First stop band of a dielectric stack of four layers

An infinite stack of period 1 has thicknesses d = 0.5, 0.3, 0.1 and 0.1 and permittivities ε = 9, 16, 3 and 12. Let ν be the period over the vacuum wavelength, and λ = (2πν)². At normal incidence −(p u′)′ = λ w u, with p = 1 and w = ε. Bound the edges ν₁ and ν₂ of the first gap.

Bounds are rounded outwards (lower ones down, upper ones up). Percentages come from the printed numbers, and those after “at least” are rounded down.

The edges are the two lowest antiperiodic eigenvalues λⱼ = 1/xⱼ, and by Hadamard's theorem the period's transfer matrix has (2 + tr T)/4 = Π(1 − λxⱼ). A layer with r = d/p, m = wd and φ² = λrm multiplies (u, pu′) by [[cos φ, r sin φ/φ], [−λm sin φ/φ, cos φ]]. The running product T is a power series with exact rational coefficients, shown here cut short and rounded:

through layer | r | m | T₁₁ | T₁₂ | T₂₁ | T₂₂
1 | 0.5 | 4.5 | 1 − 1.125λ + 0.21094λ² | 0.5 − 0.1875λ | −4.5λ + 1.6875λ² | 1 − 1.125λ + 0.21094λ²
2 | 0.3 | 4.8 | 1 − 3.195λ + 1.9376λ² | 0.8 − 0.957λ | −9.3λ + 11.480λ² | 1 − 4.245λ + 2.5833λ²
3 | 0.1 | 0.3 | 1 − 4.14λ + 3.1382λ² | 0.9 − 1.394λ | −9.6λ + 12.579λ² | 1 − 4.5λ + 2.9354λ²
4 | 0.1 | 1.2 | 1 − 5.16λ + 4.6643λ² | 1 − 1.9λ | −10.8λ + 18.147λ² | 1 − 5.64λ + 4.9004λ²

The full, unrounded product has
(2 + tr T)/4 ≈ 1 − 2.7 λ + 2.39115 λ² − 0.842038 λ³ + 0.158252 λ⁴ − 0.0184477 λ⁵ + …

The xⱼ are the Green's operator's eigenvalues, all positive, and Newton's identities give its traces sₙ = Σ xⱼⁿ:
s₁ = Σr Σm/4 = 1×10.8/4 = 2.7
s₂ ≈ 2.7 s₁ − 2.39115 × 2 ≈ 2.50770
s₃ ≈ 2.7 s₂ − 2.39115 s₁ + 0.842038 × 3 ≈ 2.84080
s₄ ≈ 2.7 s₃ − 2.39115 s₂ + 0.842038 s₁ − 0.158252 × 4 ≈ 3.31437
s₅ ≈ 2.7 s₄ − 2.39115 s₃ + 0.842038 s₂ − 0.158252 s₁ + 0.0184477 × 5 ≈ 3.93256

Since x₁ ≤ s₁, ν₁ ≥ 0.0968 (Lyapunov, Krein). The ratio sₙ/sₙ₋₁ bounds x₁ from below, being a weighted mean of the xⱼ. Likewise the roots of (s₃ − xs₂)(s₅ − xs₄) = (s₄ − xs₃)² are Ritz values, and bound x₁ and x₂ from below. From these s₂ to s₅, x² − 1.8492x + 0.77318 ≈ 0, so x₁ ≥ 1.2104 and x₂ ≥ 0.638. Each leaves less of s₅ for the other: x₁⁵ + x₂⁵ ≤ s₅, with x₂ ≤ x₁, gives x₁ ≤ 1.3079 and x₂ ≤ 1.06. The exact traces confirm all four. Without rounding, in terms of ν = 1/(2π√x), and ending at other traces, against a true gap of about 0.02269 (uncertified, from the roots of 2 + tr T):

last trace | ν₁ | ν₂ | share of the gap proved
1 | ≥ 0.0968 | ≥ 0.136 | none
2 | [0.126, 0.166] | ≥ 0.150 | none
3 | [0.133, 0.150] | ≥ 0.150 | none
4 | [0.137, 0.148] | [0.152, 0.413] | 17.6%
5 | [0.1391, 0.1447] | [0.154, 0.200] | 41.0%
6 | [0.1411, 0.1423] | [0.1607, 0.1684] | 81.1%
7 | [0.14159, 0.14172] | [0.1637, 0.1649] | 96.9%
8 | [0.141644, 0.141657] | [0.16425, 0.16440] | 99.6%
9 | [0.1416492, 0.1416504] | [0.164325, 0.164345] | 99.9%

Nine traces take 30 ms and forbid 0.1416504 < ν < 0.164325, a band 15% as wide as its central frequency. By their upper bounds, the two edges supply at least 46% and 34% of s₁, and 70% and 29% of s₃. The travel time is Σ√(rm) ≈ 1.50 + 1.20 + 0.173 + 0.346, so Bragg's condition gives ν ≈ 0.155, inside the gap.